Casimir inequalities for a spin-(½, 2, ½) Heisenberg strip with three sites, one triangle and one pentagon per cell

Each cell n ∈ ℤ has spins aₙ, bₙ and cₙ of lengths ½, 2 and ½ (ħ = 1), and

H = Σₙ [4 (aₙ·bₙ + bₙ·aₙ₊₁ + bₙ·bₙ₊₁) − 3 (aₙ·cₙ + cₙ·aₙ₊₂)].

Bound the ground-state energy per cell, e, in exact rationals by adding angular momenta.

Bounds and percentage ranges are rounded outwards (lower ends down, upper ends up), but a fraction's decimal after ≈ is rounded to the nearest. The gap and percentages come from the printed bounds.

Averaged over n, let x = ⟨aₙ·bₙ + bₙ·aₙ₊₁⟩/2, y = ⟨aₙ·cₙ + cₙ·aₙ₊₂⟩/2 and z = ⟨bₙ·bₙ₊₁⟩, so that e = 8x − 6y + 4z. A block here is two groups of spins, with one coupling inside each and one between them. The pairs in a group of total length A add up to [A(A + 1) − Σs(s + 1)]/2, and groups of lengths A ≥ B have a scalar product in [−B(A + 1), AB]. A block's lowest level, averaged over its images under the lattice's symmetries, is a linear inequality on the means, and a linear program combines these.

Single bonds give x ≥ −3/2, y ≤ 1/4 and z ≥ −6, so e ≥ −12 − 3/2 − 24 = −75/2 = −37.5.

Blocks of three spins:
- (b₁ + a₂ + b₂)² ≥ 3/4 (spin ½ or more) puts its three pairs' sum at or above (3/4 − 2×6 − 3/4)/2, so 2x + z ≥ −6 (the last optimum had −9).
Then e = 4(2x + z) − 6y ≥ −24 − 3/2 = −51/2 = −25.5. An optimal point is x = −1/2, y = 1/4, z = −5. Such blocks of four, five or six gain nothing in x, y and z alone.

Bring in the uncoupled p = ⟨aₙ·aₙ₊₁⟩, q = ⟨aₙ·bₙ₊₁ + bₙ·aₙ₊₂⟩/2 and r = ⟨bₙ·bₙ₊₂⟩, which must cancel in the end:
- With b₁ + b₂ of length 0, 1, 2, 3 or 4, 4 a₂·(b₁ + b₂) + b₁·b₂ is at least −6, −9, −9, −8 or −6, so 8x + z ≥ −9.
- With b₁ + a₂ + a₃ + b₃ of length 0, 1, 2, 3, 4 or 5, 2 b₂·(b₁ + a₂ + a₃ + b₃) + b₁·a₂ + b₁·a₃ + b₁·b₃ + a₂·a₃ + a₂·b₃ + a₃·b₃ is at least −27/4, −47/4, −63/4, −67/4, −67/4 or −63/4, so 6x + 4z + p + 2q + r ≥ −67/4.
- With b₁ + a₂ and a₃ + b₃ of lengths (3/2, 3/2), (3/2, 5/2), (5/2, 3/2) or (5/2, 5/2), −5 (b₁ + a₂)·(a₃ + b₃) + 3 b₁·a₂ + 5 a₃·b₃ is at least −45/4 − 9/2 − 15/2 = −93/4, −75/4 − 9/2 + 5 = −73/4, −75/4 + 3 − 15/2 = −93/4 or −125/4 + 3 + 5 = −93/4, so 8x − 5p − 10q − 5r ≥ −93/4.
Then e = (4/61)(8x + z) + (60/61)(6x + 4z + p + 2q + r) + (12/61)(8x − 5p − 10q − 5r) − 6y ≥ −36/61 − 1005/61 − 279/61 − 3/2 = −2823/122 ≈ −23.1393. An optimal point is x = −73/122, y = 1/4, z = −257/61, p = −37/244, q = 49/61, r = 273/122.

All two-group blocks of up to six among nine consecutive spins (ordered a₁, b₁, c₁, a₂, …), with 16 unknowns, give e ≥ −23.1278 from 15 inequalities, a separate certificate that is not printed. The uncoupled p, q and r were picked with hindsight, by trying subsets of the means in this program's certificate.

From above, take products of blocks in which two groups at full length are coupled to their least total spin. The projection theorem gives the moments, and a bond between blocks has their product. Periods of 1, 2 and 3 cells were searched.
- Single spins, repeated every two cells: point a₁, c₁, a₂, b₂, c₂ up and b₁ down. Then x = (−2×1 + 2×1)/4 = 0, y = 1/4 and z = −4, so e ≤ −35/2 = −17.5.
- Pairs, repeated every two cells: couple b₁ with a₁ to total spin 3/2, pointing up, so that ⟨a₁·b₁⟩ = −3/2, ⟨bᶻ₁⟩ = 9/5 and ⟨aᶻ₁⟩ = −3/10; likewise b₂ with a₂, pointing down; point c₂ up and c₁ down. Then x = (−2×3/2 + 2×27/50)/4 = −12/25, y = 3/20 and z = −81/25, so e ≤ −177/10 = −17.7.
- Up to five spins: nothing lower was found.

Numerically, locally translation-invariant density matrices on 8 spins certify e ≥ −22.309 (1 s for the best cluster tried), and a matrix-product state of bond dimension 32 certifies e ≤ −21.338 (2 s). The gap between the rational bounds −23.1278 (from all two-group blocks) and −177/10 is 5.43, about 25% of |e| ≈ 21.338. By the numerical bounds, the rational lower bound's own error is 15 to 33% of that gap.

The matrix-product state has x = −0.2272, y = 0.2366, z = −4.5251, p = 0.2223, q = −0.0347 and r = 3.3838 (uncertified). Its excess over −2823/122, which includes its own error, is the sum of each inequality's slack times its multiplier:

inequality | slack | multiplier | product
8x + z ≥ −9 | 2.6573 | 4/61 | 0.1742
6x + 4z + p + 2q + r ≥ −67/4 | 0.8231 | 60/61 | 0.8096
8x − 5p − 10q − 5r ≥ −93/4 | 3.7489 | 12/61 | 0.7375
y ≤ 1/4 | 0.0134 | 6 | 0.0804

These products, from the rounded means, add up to 1.8017.